Casimir bounds for Cr₁₁Fe as a ring of 12

Sites 1…11 are Cr³⁺ (s = 3/2); site 12 is Fe²⁺ (s = 2). H = Σ J Sᵢ·Sⱼ over 12 bonds (model values, cm⁻¹):
J = 12 on 1–2, 2–3, 3–4, 4–5, 5–6, 6–7, 7–8, 8–9, 9–10, 10–11
J = 6 on 1–12, 11–12
Bound E₀, the lowest of its 2.1×10⁷ energies, by splitting H into solvable pieces.

Bounds, including those in the coupled state's steps, are rounded outwards (lower ones down, upper ones up). Gaps, the slack and its shares come from the printed numbers.

If H is a sum of pieces, E₀ is at least the sum of their lowest eigenvalues. S(A) sums the spins on the sites A, so S(A)² = Σ s(s+1) + 2Σ Sᵢ·Sⱼ. Two such spins of sizes a and b, coupled to c (written a ⊗ b → c), have S(A)·S(B) = [c(c+1) − a(a+1) − b(b+1)]/2. Images are under (1 11)(2 10)(3 9)(4 8)(5 7).

Minimizing each bond, E₀ ≥ −10×12×(3/2)×(3/2 + 1) − 2×6×(3/2)×(2 + 1) = −504. That would need S₁·S(2,12) = −3.75 − 4.5 = −8.25, below its minimum −6.75.

A star is a site with some of its neighbours. A linear program shares the couplings among stars:
  6 S₁·S(2,12) ≥ −6×(3/2)×(7/2 + 1) = −40.5; likewise S₁₁·S(10,12)
  6 S₂·S(1,3) ≥ −6×(3/2)×(3 + 1) = −36; likewise S₁₀·S(9,11)
  6 S₃·S(2,4) ≥ −6×(3/2)×(3 + 1) = −36; likewise S₉·S(8,10)
  6 S₄·S(3,5) ≥ −6×(3/2)×(3 + 1) = −36; likewise S₈·S(7,9)
  6 S₅·S(4,6) ≥ −6×(3/2)×(3 + 1) = −36; likewise S₇·S(6,8)
  6 S₆·S(5,7) ≥ −6×(3/2)×(3 + 1) = −36
Pairs in several pieces get their full J: 2×6 = 12 on 1–2, 2–3, 3–4, 4–5, 5–6 (and pairs equivalent by symmetry). So E₀ ≥ −2×40.5 − 2×36 − 2×36 − 2×36 − 2×36 − 36 = −405.

Any state's mean energy bounds E₀ from above. A collinear state with 2, 4, 6, 8, 10, 12 down satisfies every bond and gives −10×27 − 2×18 = −306. In a coupled state Sᵢ acts as gᵢS(A) (projection theorem), with g = 1 at first. Joining A to B adds the energy K times the product S(A)·S(B), where K = Σ J gᵢgⱼ over the bonds between them:
  Align S(1,3) to 3: g = 1/2.
  Align S(10,12) to 7/2: g = 3/7 for s = 3/2 and 4/7 for s = 2.
  S(10,12) with S₁₁, 7/2 ⊗ 3/2 → 2: product (6 − 15.75 − 3.75)/2 = −6.75, K = 12×(3/7) + 6×(4/7) = 60/7, energy −405/7; g scales by (15.75 − 6.75)/6 = 3/2 and −1/2.
  S₈ with S(10,11,12), 3/2 ⊗ 2 → 7/2: product (15.75 − 3.75 − 6)/2 = 3, K = 0, energy 0; g scales by (3.75 + 3)/15.75 = 3/7 and 4/7.
  S(8,10,11,12) with S₉, 7/2 ⊗ 3/2 → 2: product (6 − 15.75 − 3.75)/2 = −6.75, K = 12×(3/7) + 12×(18/49) = 468/49, energy −3159/49; g scales by (15.75 − 6.75)/6 = 3/2 and −1/2.
  S₆ with S(8…12), 3/2 ⊗ 2 → 7/2: product (15.75 − 3.75 − 6)/2 = 3, K = 0, energy 0; g scales by (3.75 + 3)/15.75 = 3/7 and 4/7.
  S(1,3) with S₂, 3 ⊗ 3/2 → 3/2: product (3.75 − 12 − 3.75)/2 = −6, K = 2×12×(1/2) = 12, energy −72; g scales by (12 − 6)/3.75 = 8/5 and −3/5.
  S(6,8…12) with S₇, 7/2 ⊗ 3/2 → 2: product (6 − 15.75 − 3.75)/2 = −6.75, K = 12×(3/7) + 12×(18/49) = 468/49, energy −3159/49; g scales by (15.75 − 6.75)/6 = 3/2 and −1/2.
  S₄ with S(6…12), 3/2 ⊗ 2 → 7/2: product (15.75 − 3.75 − 6)/2 = 3, K = 0, energy 0; g scales by (3.75 + 3)/15.75 = 3/7 and 4/7.
  S(1,2,3) with S(4,6…12), 3/2 ⊗ 7/2 → 2: product (6 − 3.75 − 15.75)/2 = −6.75, K = 6×(864/2401)×(4/5) + 12×(3/7)×(4/5) > 5.8415, energy < −39.430; g scales by (3.75 − 6.75)/6 = −1/2 and 3/2.
  S(1,2,3,4,6…12) with S₅, 2 ⊗ 3/2 → 1/2: product (0.75 − 6 − 3.75)/2 = −4.5, K = 12×(9/14) + 12×(27/49) = 702/49, energy −3159/49.
So E₀ ≤ −405/7 − 3×3159/49 − 72 − 39.430 < −362.69, with S = 1/2.

method | certified E₀ | relative gap to −384.37
12 bonds | ≥ −504.00 | 31%
+ 12 stars | ≥ −405.00 | 5.4%
+ mixtures of S(A)², S(B)², S(A)·S(B) on pairs, ≤ 6 connected sites, stars or bicliques (0.6 s) | ≥ −405.00 | 5.4%
SDP, ⟨O†O⟩ ≥ 0 for O linear in the spins (36 moments, <0.1 s) | ≥ −506.93 | 32%
SDP, O quadratic (1167 moments, 4 s) | ≥ −387.42 | 0.79%
collinear | ≤ −306.00 | 20%
coupled | ≤ −362.69 | 5.6%
matrix-product state (80 multiplets kept, S = 1/2, 3 s) | ≤ −384.37 | 0

Uncertified ⟨Sᵢ·Sⱼ⟩, averaged over images, in the matrix-product state (coupled state in brackets): −2.90 (−2.95) on 1–2, −3.56 (−2.90) on 1–12, −2.82 (−2.74) on 2–3, −2.84 (−2.60) on 3–4, −2.84 (−2.69) on 4–5, −2.84 (−2.69) on 5–6. The last split's slack, −384.37 + 405 = 20.63, divides among its pieces by how far their means in that state (from unrounded correlations) exceed their minima:
piece | mean | minimum | share with images
6 S₃·S(2,4) | −33.97 | −36 | 20%
6 S₅·S(4,6) | −34.04 | −36 | 19%
6 S₄·S(3,5) | −34.05 | −36 | 19%
6 S₁·S(2,12) | −38.76 | −40.5 | 17%
6 S₂·S(1,3) | −34.36 | −36 | 16%
6 S₆·S(5,7) | −34.0 | −36 | 10%
Rounding makes the shares total 101%.